Orientation of ClZnBr in 200 kV/cm and 6 GW/cm²

Treat ClZnBr as a rigid linear rotor with B = 1.031 GHz. A static field of 200 kV/cm acts on its dipole of 0.34 D, and a nonresonant laser of 6 GW/cm², polarized along that field, acts on its polarizability anisotropy of 5.9 Å³ (B3LYP/def2-TZVPPD). The coupling is 0.5034 GHz per D·kV/cm and 0.3163 GHz per Å³·GW/cm². In units of B, rounded, with constants dropped and nuclear spin ignored,

H = J² − 33.2 cos θ − 10.9 cos²θ,

where θ is the angle between axis and field. The angular momentum J has projection M = 2 on the field. Bound the lowest energy E in this sector, and its ⟨cos θ⟩. All claims are about this model, not about experiment.

Bounds, including derived ones and the tabulated min U and max U, are rounded outwards (lower ones down, upper ones up). Slacks come from the printed numbers.

Put c = cos θ and write the state's θ dependence as (1 − c²)f(c). Then H takes f to −(1 − c²)f″ + 6cf′ + (6 − 33.2c − 10.9c²)f. Dropping the derivatives gives E ≥ −38.10, from c = 1. The field-free state f = 1 has ⟨c⟩ = 0 and ⟨c²⟩ = 1/7, so E ≤ 4.45.

For f = exp(∫W dc) the local energy is

U = 6 − 33.2c − 10.9c² + 6cW − (1 − c²)(W′ + W²),

and Barta's inequalities put E between its least and greatest values on [−1, 1]. The least is concave in W, so finding a good polynomial W is a convex problem.

W = 4.1 gives U = −10.81 − 8.6c + 5.91c², with minimum −13.939 at c = 0.73.

W = 4.3752 − 0.321c gives U ≈ −12.82138 − 4.13992c + 5.89233c² − 2.80888c³ + 0.10304c⁴, with minima −13.7775 at c = 0.61 and −13.7748 at c = 1.

W = 4.49186 − 0.5959c + 0.1652c² gives U ≈ −13.580906 − 1.225841c + 3.266299c² − 3.834913c³ + 1.811916c⁴ − 0.196885c⁵ + 0.027291c⁶, with minima −13.74976 at c = 0.43 and −13.74983 at c = 0.8.

In the table, Ritz's upper bound uses a polynomial f of one degree more than W. Degree 25 gives E ≤ −13.74685458, which is 18.2 below the field-free state's energy. Slack is the distance from min U up to that bound, relative to 18.2. The moments are those of the dual optimum, an uncertified distribution on the lowest points of U.

degree of W | min U | slack | max U | Ritz | ⟨c⟩ | ⟨c²⟩ | time
0 | −13.94 | 1.1% | 4 | −6.2 | 0.700 | 0.490 | 30 ms
1 | −13.778 | 0.17% | 1 | −11.2 | 0.691 | 0.504 | 60 ms
2 | −13.7499 | 0.017% | −3 | −13.09 | 0.690 | 0.506 | 80 ms
3 | −13.74750 | 0.0035% | −5.3 | −13.63 | 0.690 | 0.506 | 100 ms
5 | −13.746882 | 0.00015% | −8.7 | −13.7456 | 0.690 | 0.506 | 200 ms
7 | −13.7468565 | 1.1×10⁻⁵% | −10.8 | −13.7468506 | 0.690 | 0.506 | 400 ms

The state of degree 25 has ⟨c⟩ = 0.690 and ⟨c²⟩ = 0.506. Altogether −13.7468565 ≤ E ≤ −13.74685458, or about −14.17 GHz for ClZnBr. Barta's lower bound is closer than Ritz's upper one in every row. The constant W = 33.2/6 would make U flat, and the bound exact, if the cos²θ coupling were W² ≈ 30.6 in place of 10.9.

E is concave in the coupling x = 33.2 of cos θ, with slope −⟨cos θ⟩. Lower bounds on either side (each from its own W), with the Ritz bound at x (rounded up), therefore enclose the slope. W of degree 0 gives E ≥ −7.12 at x = 23.2 and E ≥ −21.09 at 43.2, so (−7.12 + 13.74)/10 ≤ ⟨cos θ⟩ ≤ (−13.74 + 21.09)/10, or 0.662 ≤ ⟨cos θ⟩ ≤ 0.735. W of degree 1 gives E ≥ −11.72 at x = 30.2 and E ≥ −15.868 at 36.2, so (−11.72 + 13.746)/3 ≤ ⟨cos θ⟩ ≤ (−13.746 + 15.868)/3, or 0.675 ≤ ⟨cos θ⟩ ≤ 0.708. W of degree 7 gives E ≥ −13.7261489 at x = 33.17 and E ≥ −13.7675673 at 33.23, so (−13.7261489 + 13.7468545)/0.03 ≤ ⟨cos θ⟩ ≤ (−13.7468545 + 13.7675673)/0.03, or 0.69018 ≤ ⟨cos θ⟩ ≤ 0.69043. The mean dipole of ClZnBr along the field is between 0.234661 and 0.234747 D.

Gaps and ratios use the printed bounds unless stated. Intermediate decimals and uncertified values are each rounded from full precision. The final lower bound is the table's at degree 7.